The saturation field of the spin-(2, 1) Ising–Heisenberg bond-alternating chain with biquadratic exchange

Each cell n ∈ ℤ has spins aₙ and bₙ of lengths 2 and 1 (ħ = 1), and

H = H₀ − h Sᶻ_total, with H₀ = Σₙ [aₙ·bₙ − 0.5 bᶻₙaᶻₙ₊₁ − 0.1 (aₙ·bₙ)²].

Bracket h_sat, the least h at which the polarized state is a ground state.

Bounds and percentage ranges are rounded outwards (lower ends down, upper ends up), but values after ≈ are rounded to the nearest. Excesses come from the printed numbers.

The polarized state has ⟨H₀⟩ = 2 − 0.5 × 2 − 0.1 × 4 = 0.6 per cell. A magnon (one spin lowered by a step) of momentum k costs an eigenvalue of h + T, where the Hermitian matrix T has

T_aa = −0.4, T_bb = −0.8, T_ab = 0.9√2.

At every k, det(h + T) = h² − 1.2h − 1.3. The largest root in h is the same at every k (a flat band). Below it a magnon lowers the energy, so h_sat ≥ h₁ = (6 + √166)/10 ≈ 1.88841.

N magnons that change H₀ by E prove h_sat ≥ −E/N. A site named twice is lowered twice. On Bloch sums of the magnon pairs a₁a₂, a₁b₂, b₁a₂ and b₁b₂ with momentum 0, H₀ changes by [[−0.8, 0.9√2, 0.9√2, 0], [0.9√2, −1.2, 0, 0.9√2], [0.9√2, 0, −1.7, 0.9√2], [0, 0.9√2, 0.9√2, −1.6]], with lowest level at most −3.9150, so h_sat ≥ 1.9575, above h₁. Each row below limits the span from the first magnon to the last, in sites ordered a₁, b₁, a₂, …, which cramps the larger N.

N | greatest span | states | momentum | mean span | h_sat ≥ | above h₁?
2 | 48 | 98 | 0 | 1.9 | 1.9575 | yes
3 | 24 | 649 | 0 | 1.9 | 2.0078 | yes
4 | 12 | 885 | 0 | 2.0 | 2.0529 | yes
5 | 8 | 872 | 0 | 3.9 | 2.0690 | yes
6 | 6 | 662 | 0 | 4.1 | 2.0768 | yes

The six magnons favour b₁b₁b₂b₂a₃b₃ (8.2%), b₁b₁a₂b₂a₃b₃ (8.0%) and b₁b₁b₂b₂a₃a₃ (7.7%), with the rest spread over other configurations. A matrix-product state of bond dimension 16 has ⟨H₀⟩ ≤ −3.68008 and ⟨Sᶻ⟩ ≥ 0.99999 per cell, which gives h_sat ≥ (0.6 + 3.68008)/(3 − 0.99999) ≥ 2.1400.

From above, H is the sum of the translates of

K = a₂·b₂ − (1/2) bᶻ₁aᶻ₂ − (1/10) (a₂·b₂)² − h[aᶻ₂ + (1/2) (bᶻ₁ + bᶻ₂)],

whose polarized state lies below all its states with 1, 2, 3 and 4 magnons beyond h ≈ 4.408, 4.789, 2.694 and 1.674 respectively (no larger number needs more than the highest of these), so h_sat ≤ 4.789. Longer runs of sites, and added terms that cancel between translates, give these upper bounds:

best cluster tried of each length | equal shares | best terms added | excess over 2.1400 | time
b₁a₂b₂ | 4.789 | 2.1488 | 0.41% | 0.05 s
a₁…b₂ | 2.564 | 2.1488 | 0.41% | 0.1 s
a₁…a₃ | 2.658 | 2.1412 | 0.056% | 2 s

So 2.1400 ≤ h_sat ≤ 2.1412, which exceeds h₁ by 13.3 to 13.4%. The lower bound comes from the matrix-product state, and the upper from the row a₁…a₃, by separate certificates that are not printed.

With coupling g on (aₙ·bₙ)², and 2, 3 and 4 magnons kept within spans of only 32, 16 and 10 sites, which can understate or hide their binding:

g | h₁ | reached at | from 2 to 4 magnons | best upper bound on a₁…a₃
−0.05 | (27 + √2969)/40 ≈ 2.0372 | every k | 2.1336 (N = 4) | 2.1623
−0.15 | (21 + √2361)/40 ≈ 1.7398 | every k | 2.1661 (N = 4) | 2.2575
−0.2 | (9 + √521)/20 ≈ 1.5913 | every k | 2.2820 (N = 4) | 2.3754
−0.3 | (3 + 3√11)/10 ≈ 1.2950 | every k | 2.5191 (N = 4) | 2.6148
−0.4 | 1 | every k | 2.7604 (N = 4) | 2.8571